The mean radius and inner probability of a donor with a central-cell attraction, for l = 2

One particle moves in the 3D continuum with H = −½∇² + V, where V = −1/r − exp(−r)/(4r). Its lowest state with angular momentum l = 2 is ψ, with energy E₀. Enclose the mean radius ⟨r⟩ and the inner probability P that r < 13/2, using trial functions that are r² exp(−κr) times a polynomial of n terms. Bounds are rounded outwards. Widths are taken from the printed bounds; other table entries, intermediate steps and diagnostics use unrounded values.

The bound τ is rounded up, except where it multiplies another number. The table's energies E are rounded up too.

The exponential is at most 1, so V ≥ −5/(4r), and the second l = 2 level is at least that Coulomb problem's, β = −25/512.

Take the radial trial function φ = g = r² exp(−r/3). Averages over the density g²r² are [rᵏ exp(−μr)] = (8/98415)(k + 6)!/(2/3 + μ)^(k + 7). Hφ = hg, with h = −1/18 − exp(−r)/(4r). So E = [h] = −1/18 − 16/140625 = −5219/93750 ≈ −0.055669, and [h²] = 1/324 + 16/1265625 + 1/1105920 ≈ 0.00309997, which before rounding leaves the variance σ² ≈ 8.9128×10⁻⁷. By Temple and Eckart, φ's angle to ψ has tan θ ≤ τ = σ/(β − E) = 0.00094408/0.0068412 ≈ 0.1380.

A small angle alone does not bound an unbounded A. But expanding ⟨ψ|A|φ⟩ about either state shows that their means differ by at most τ(Δ + Δ_ψ), where Δ and Δ_ψ are the standard deviations of A in φ and ψ. For A = r, φ has ⟨A⟩ = 21/2 = 10.5 and ⟨A²⟩ = 126, so Δ = 3.969. The gap limits ψ's spread: Aψ's excited part has the energy ½⟨A′²⟩, so Δ_ψ² ≤ ⟨A′²⟩/(2(β − E)) ≤ 8.550². So ⟨A⟩ ≤ 10.50 + 0.1380×(3.969 + 8.550) ≈ 12.23. From below, A ≥ 0 is enough (Weinhold): ⟨A⟩ ≥ ⟨ψ|A|φ⟩²/10.50 ≥ (10.50 − 0.1380×3.969)²/(10.50(1 + τ²)) ≈ 9.256.

In φ, P = 1 − 64.905 exp(−13/3) ≈ 0.1482 = sin²(0.3952). A projector's angle changes by at most θ ≤ 0.1372, so P lies in [0.065, 0.258].

Each row takes the round κ with the least τ, in a range set by a numerical estimate of ⟨r⟩, with round coefficients up to n = 2 and Ritz vectors beyond, all evaluated in exact rationals. The times leave out the search:
n | κ | ms | E | σ | τ | ⟨r⟩ in φ | in ψ | P in φ | in ψ
1 | 1/3 | 0.2 | −0.0556693 | 0.000944 | 0.138 | 10.50 | [9.2, 12.3] | 0.1482 | [0.065, 0.258]
2 | no smaller τ found | – | – | – | – | – | – | – | –
3 | 2/5 | 2 | −0.0556697 | 0.000493 | 0.0721 | 10.44 | [9.8, 11.4] | 0.1511 | [0.103, 0.207]
4 | no smaller τ found | – | – | – | – | – | – | – | –
6 | 2/5 | 6 | −0.0556717 | 0.000255 | 0.0373 | 10.46 | [10.15, 10.93] | 0.1510 | [0.125, 0.179]
8 | 1/2 | 9 | −0.0556718 | 6.83×10⁻⁵ | 0.00998 | 10.46 | [10.38, 10.59] | 0.1510 | [0.143, 0.159]
12 | 1/2 | 17 | −0.0556718 | 5.64×10⁻⁶ | 0.000824 | 10.461 | [10.454, 10.472] | 0.1510 | [0.1504, 0.1517]

The last intervals are 0.17% and 0.86% of their middles wide. Finite differences (uncertified) give ⟨r⟩ = 10.46 and P = 0.1510, and the rest of the spectrum from −0.0313, so β keeps 28% of the gap. The worked φ's true tan θ is 0.0054, against 0.14. For ⟨r⟩, the true Δ_ψ is 3.96, against the last row's bound of 8.55.